Stretching zero-point energy of 1-bromosiletane

Consider the 7 bonds to hydrogen of 1-bromosiletane (SMILES Br[SiH]1CCC1), in one puckered conformation, leaving out all other motion: 1 is Si–H (1.491 Å, a = 1.5 Å⁻¹); 2 and 3 are C–H (1.104 Å, a = 1.95 Å⁻¹); 4 and 5 are C–H (1.099 Å, a = 1.94 Å⁻¹); 6 is C–H (1.102 Å, a = 1.96 Å⁻¹); 7 is C–H (1.101 Å, a = 1.95 Å⁻¹). With Δrᵢ a bond's extension and aᵢ its Morse parameter, let xᵢ = aᵢΔrᵢ ∈ ℝ, pᵢ = −i∂/∂xᵢ and yᵢ = 1 − exp(−xᵢ). Wilson's kinetic matrix and B3LYP/def2-SVP force constants, rounded and without couplings under 0.4%, give symmetric matrices g and f. In cm⁻¹, H = p·gp + y·fy, with

p·gp = 39p₁² + 68.9(p₂² + p₃² + p₇²) + 68.2(p₄² + p₅²) + 69.7p₆² − 3.3(p₂p₄ + p₃p₅) − 3.2p₆p₇,
y·fy = 31500y₁² + 34400(y₂² + y₃²) + 35900(y₄² + y₅²) + 34000y₆² + 34700y₇² + 380(y₂y₄ + y₃y₅) + 470y₆y₇.

Bound its lowest eigenvalue E. All claims are about this model, not about experiment.

Bounds, including any figure marked "at least", are rounded outwards (lower ones down, upper ones up); within lower bounds, ε and d·η/2 are rounded up, and the bonds' energies down. The percentages below come from the printed numbers.

Uncoupled, each bond would be a Morse oscillator with energy √(gᵢᵢfᵢᵢ) − gᵢᵢ/4, in all 1098.6272 + 2·1522.3074 + 2·1547.6800 + 1521.9905 + 1529.0059 = 10289.5984. Since |2gᵢⱼpᵢpⱼ| ≤ ε(gᵢᵢpᵢ² + gⱼⱼpⱼ²) for ε = |gᵢⱼ|/√(gᵢᵢgⱼⱼ), and likewise for f, paying for the cross terms leaves the shares (1, 0.975, 0.975, 0.975, 0.975, 0.976, 0.976) of the gᵢᵢ and (1, 0.994, 0.994, 0.994, 0.994, 0.993, 0.993) of the fᵢᵢ. So E ≥ 1098.62 + 2·1498.8 + 2·1523.78 + 1498.49 + 1505.39 = 10147.66, and with one quantum in bond 1 the next level is at least 12286.42.

Completing a square with any vector field F(x) gives p·gp ≥ div F − F·g⁻¹F. Take F = N(y − η) for a matrix N with diagonal d, so that div F = Σdᵢ(1 − yᵢ), and put η = f⁻¹d/2. What remains is a quadratic form, and

E ≥ tr N − d·η/2 whenever f − Nᵀg⁻¹N ⪰ 0.

For N = diag(1108.3, 1524.8, 1524.8, 1550, 1550, 1526.7, 1533.5) that matrix has the pivots 4.39, 636, 636, 7.17, 7.17, 542, 1.47, and E ≥ 10318.1 − 110.50. The choice N = √(gf) makes the matrix vanish. Its trace is half the sum of the harmonic frequencies 2216.8, 3059.3, 3065.5, 3065.5, 3111.3, 3142.3, 3142.3, which before their rounding is at least 10401.5284. It has d = (1108.38, 1539.36, 1539.36, 1564.56, 1564.56, 1539.24, 1546.06) and η = (0.0176, 0.0223, 0.0223, 0.0217, 0.0217, 0.0225, 0.0221), whose unrounded values give d·η/2 ≤ 112.3235.

From above, take the product of exp(−bᵢ(1 − mᵢ)xᵢ + bᵢyᵢ), with b = (28.42, 22.34, 22.34, 22.94, 22.94, 22.09, 22.44) and means ⟨y⟩ = m = (0.0176, 0.0223, 0.0223, 0.0217, 0.0217, 0.0225, 0.0221). Its energy is 5088.384 (kinetic) + 5089.276 (variances) + 112.543 (m·fm). Ritz's method multiplies it by polynomials in y. Each distance below is to the best opposite bound, 10289.212630 or 10289.212631, relative to the anharmonic correction 112.3235.

method | bound | distance | time
N diagonal | ≥ 10207.60 | 73% | 30 ms
N on bonds that meet (13 entries) | ≥ 10289.2049 | 0.0069% | 30 ms
N full (49 entries) | ≥ 10289.2049 | 0.0069% | 7 ms
degree 0 (1 function) | ≤ 10290.21 | 0.89% | 50 ms
degree 2 (36 functions) | ≤ 10289.228 | 0.014% | 40 ms
degree 4 (330 functions) | ≤ 10289.212646 | 1.4×10⁻⁵% | 50 ms
degree 6 (1716 functions) | ≤ 10289.212631 | 8.9×10⁻⁷% | 90 ms

Temple's inequality, with the variance 0.001118 at degree 6 and the next level's bound 12286.42, gives E ≥ 10289.212630. That beats the full N. So 10289.212630 ≤ E ≤ 10289.212631 for 1-bromosiletane, and the uncoupled value is too high by at least 0.38.

Forcing some entries of N to zero, and maximizing its trace again, shows what the 5 kinds of pair with the largest |NᵢⱼNⱼᵢ| are worth; the loss is the fall in the lower bound. Couplings are relative to the geometric mean of the diagonal, and the correlation of the y's is the Ritz state's.

pairs | bonds | in g | in f | correlation | loss
(2,4) (3,5) | C–H, C–H | −0.024 | 0.005 | −0.015 | 57
(6,7) | C–H, C–H | −0.023 | 0.007 | −0.015 | 25
(1,2) (1,3) | Si–H, C–H | 0 | 0 | 0.000 | <0.3
(1,4) (1,5) | Si–H, C–H | 0 | 0 | 0.000 | <0.3
(1,6) | Si–H, C–H | 0 | 0 | 0.000 | <0.3

For other masses, recalculate the full N, and the Ritz value at degree 6 with b and m adapted to the new g. A deuteron on bond 1 makes g₁₁ = 20.2 and 9983.2120 ≤ E ≤ 9983.2196. A deuteron on bond 2 makes g₂₂ = 37.12 and 9887.4407 ≤ E ≤ 9887.4489. A deuteron on bond 4 makes g₄₄ = 36.75 and 9880.7659 ≤ E ≤ 9880.7741. A deuteron on bond 6 makes g₆₆ = 37.6 and 9888.2838 ≤ E ≤ 9888.2919. A deuteron on bond 7 makes g₇₇ = 37.12 and 9885.6532 ≤ E ≤ 9885.6613. In this model deuterium therefore prefers bond 4 (C–H), by at least 4.8 cm⁻¹.

Gaps and ratios use the printed bounds unless stated. Intermediate decimals and uncertified values are each rounded from full precision. The final lower bound is from Temple's inequality.